The four lowest ²S levels of Si¹¹⁺, by Lehmann's method

Si¹¹⁺ has three electrons around a clamped point nucleus of charge Z = 14. In the continuum, H = Σᵢ(pᵢ²/2 − 14/rᵢ) + Σᵢ<ⱼ 1/rᵢⱼ hartree. The sector ²S has spin 1/2, L = 0 and even parity, with multiplets at E₁ ≤ E₂ ≤ …. Enclose E₁, E₂, E₃ and E₄.

Bounds and ranges are rounded outwards (lower ends down, upper ends up), with c and η rounded up. Gaps and the last table's ranges come from the printed numbers.

For a large nuclear charge Z, first-order perturbation theory gives:
order as Z → ∞ | configuration | energy | at Z = 14
1 | 1s²2s | −(9/8)Z² + 1.0228Z | −206.18
2 | 1s²3s | −(19/18)Z² + 0.8182Z | −195.43
3 | 1s²4s | −(33/32)Z² + 0.7379Z | −191.79
4 | 1s²5s | −(51/50)Z² + 0.6989Z | −190.14
5 | 1s²6s | −(73/72)Z² + 0.6770Z | −189.24

Lehmann's method needs a proved count of the ²S levels below some ρ. Bazley's inequality 1/r₁₂ ≥ P(P r₁₂ P)⁻¹P gives solvable Hamiltonians below H, where P projects on pairs from a set of hydrogenic and compact Slater-type orbitals. All omitted orbitals of each l are lowered to the first of them (marked ≥) and feel no repulsion, so the lowest state that uses one is infinitely degenerate, and caps every bound.
orbitals | states | cap (core + omitted orbitals) | E₁ ≥ | E₂ ≥ | E₃ ≥ | E₄ ≥ | E₅ ≥
no repulsion | – | – | −220.5 | −206.889 | −202.125 | −199.92 | −198.723
1s–6s | 70 | ¹S + ≥7s at −191.322 | −209.073 | −197.910 | −194.109 | −192.374 | −191.440
1s–6s + 2 compact | 119 | ¹S + ≥7s at −189.977 | −207.524 | −196.504 | −192.744 | −191.023 | −190.094
1s–7s + 5 compact | 289 | ¹S + ≥8s at −189.227 | −207.098 | −196.154 | −192.427 | −190.719 | −189.795
1s–7s + 25 compact | 2974 | ¹S + ≥8s at −189.049 | −206.718 | −195.868 | −192.175 | −190.492 | −189.589
1s–10s + 25 compact | 3954 | ¹S + ≥11s at −188.327 | −206.718 | −195.866 | −192.170 | −190.484 | −189.575

From above, 600 Gaussians exp(−Σ aᵢⱼ rᵢ·rⱼ), projected on ²S, give E₁ ≤ −206.590291, E₂ ≤ −195.738571, E₃ ≤ −192.04408 and E₄ ≤ −190.3564. E₁ and E₂ are at least 10 apart; E₂ and E₃ are at least 3.5 apart; E₃ and E₄ are at least 1.5 apart; E₄ and E₅ are at least 0.78 apart. So exactly four levels lie below ρ = −189.575.

If (H − x)(H − ρ)/(H + c) is negative on a j-dimensional trial space, with H + c > 0, at least j levels lie between x and ρ. For normalized Ritz vectors ψᵢ with values Uᵢ, the inverse is needed only on Rᵢ = (H − Uᵢ)ψᵢ, and only from above (Goerisch). Split H into kinetic and potential energy, T + V. In this sector H ≥ −206.718, so a dilation gives 0.78T + V ≥ −206.718/0.78. Hence H + c ≥ 0.22(T + 40) for c = 273.9 ≥ 0.22 × 40 + 206.718/0.78. Heat kernels then give a matrix η ≥ ⟨Rᵢ,(T + 40)⁻¹Rⱼ⟩. As (ρ + c)/0.22 ≤ 384, level i loses about 384ηᵢᵢ/(ρ − Uᵢ) while that is well below the spacings. Otherwise a higher vector's loss can drag down the levels beneath it. The proved bounds solve the whole 4×4 problem, in ball arithmetic.
25 Gaussians (2.9 s):
  U₁ = −206.357, ‖R₁‖² = 6840, η₁₁ = 0.228, proved E₁ ≥ −242.7
  U₂ = −195.531, ‖R₂‖² = 6620, η₂₂ = 0.225, proved E₂ ≥ −217.5
  U₃ = −191.844, ‖R₃‖² = 6560, η₃₃ = 0.220, proved E₃ ≥ −211.2
  U₄ = −190.165, ‖R₄‖² = 6540, η₄₄ = 0.217, proved E₄ ≥ −207.8
80 Gaussians (8.4 s):
  U₁ = −206.583, ‖R₁‖² = 1640, η₁₁ = 0.00645, proved E₁ ≥ −206.730
  U₂ = −195.733, ‖R₂‖² = 1630, η₂₂ = 0.00489, proved E₂ ≥ −196.039
  U₃ = −192.038, ‖R₃‖² = 1680, η₃₃ = 0.00477, proved E₃ ≥ −193.15
  U₄ = −190.350, ‖R₄‖² = 1690, η₄₄ = 0.00581, proved E₄ ≥ −192.75
250 Gaussians (38 s):
  U₁ = −206.59013, ‖R₁‖² = 311, loss ≈ 384 × 1.90×10⁻⁴/17.0 = 0.0043, proved E₁ ≥ −206.59441
  U₂ = −195.7384, ‖R₂‖² = 312, loss ≈ 384 × 1.91×10⁻⁴/6.16 = 0.012, proved E₂ ≥ −195.7503
  U₃ = −192.0439, ‖R₃‖² = 316, loss ≈ 384 × 1.79×10⁻⁴/2.47 = 0.028, proved E₃ ≥ −192.0718
  U₄ = −190.3563, ‖R₄‖² = 331, loss ≈ 384 × 1.99×10⁻⁴/0.781 = 0.098, proved E₄ ≥ −190.4538
600 Gaussians (240 s):
  U₁ = −206.590291, ‖R₁‖² = 86.7, loss ≈ 384 × 1.21×10⁻⁵/17.0 = 2.7×10⁻⁴, proved E₁ ≥ −206.590564
  U₂ = −195.738571, ‖R₂‖² = 98.9, loss ≈ 384 × 1.51×10⁻⁵/6.16 = 9.4×10⁻⁴, proved E₂ ≥ −195.739509
  U₃ = −192.04408, ‖R₃‖² = 101, loss ≈ 384 × 2.22×10⁻⁵/2.47 = 0.0035, proved E₃ ≥ −192.04755
  U₄ = −190.3564, ‖R₄‖² = 124, loss ≈ 384 × 3.82×10⁻⁵/0.781 = 0.019, proved E₄ ≥ −190.3752

Lower bounds with 600 Gaussians, and gaps relative to binding energies of about 19.2, 8.33, 4.64 and 2.95:
method | E₁ | E₂ | E₃ | E₄
comparison Hamiltonian | −206.718 (0.67%) | −195.866 (1.5%) | −192.170 (2.7%) | −190.484 (4.3%)
Lehmann without the weight 1/(H + c) | −352 (757%) | −231.0 (423%) | −211.9 (428%) | −211.1 (703%)
one vector, ρ = the next comparison level | −206.590689 (0.0021%) | −195.74014 (0.019%) | −192.04949 (0.12%) | −190.3753 (0.64%)
one vector, ρ = the bound just proved for the level above | −206.590685 (0.0021%) | −195.74009 (0.018%) | −192.04914 (0.11%) | −190.3753 (0.64%)
all four vectors together | −206.590564 (0.0014%) | −195.739509 (0.011%) | −192.04755 (0.075%) | −190.3752 (0.64%)
For E₁, moving ρ from −195.866 to −189.575 by including the higher vectors narrows the gap by a factor of 1.5.

The ²S continuum starts at the lowest ¹S level of Si¹²⁺, which a separate calculation puts in [−187.40707, −187.40704]. The best enclosures follow, with each binding energy also written as 72/ν². The last two columns are the trial states', and uncertified.
i | Eᵢ | Eᵢ − E₁ | binding | ν | ⟨Σrᵢ⟩ | repulsion
1 | [−206.590564, −206.590291] | 0 | [19.18322, 19.18353] | [1.937322, 1.937339] | 0.692 | 13.50
2 | [−195.739509, −195.738571] | [10.8507, 10.8520] | [8.33150, 8.33247] | [2.93953, 2.93972] | 1.30 | 10.85
3 | [−192.04755, −192.04408] | [14.5427, 14.5465] | [4.6370, 4.6406] | [3.9389, 3.9405] | 2.16 | 9.831
4 | [−190.3752, −190.3564] | [16.215, 16.235] | [2.949, 2.969] | [4.924, 4.942] | 3.27 | 9.343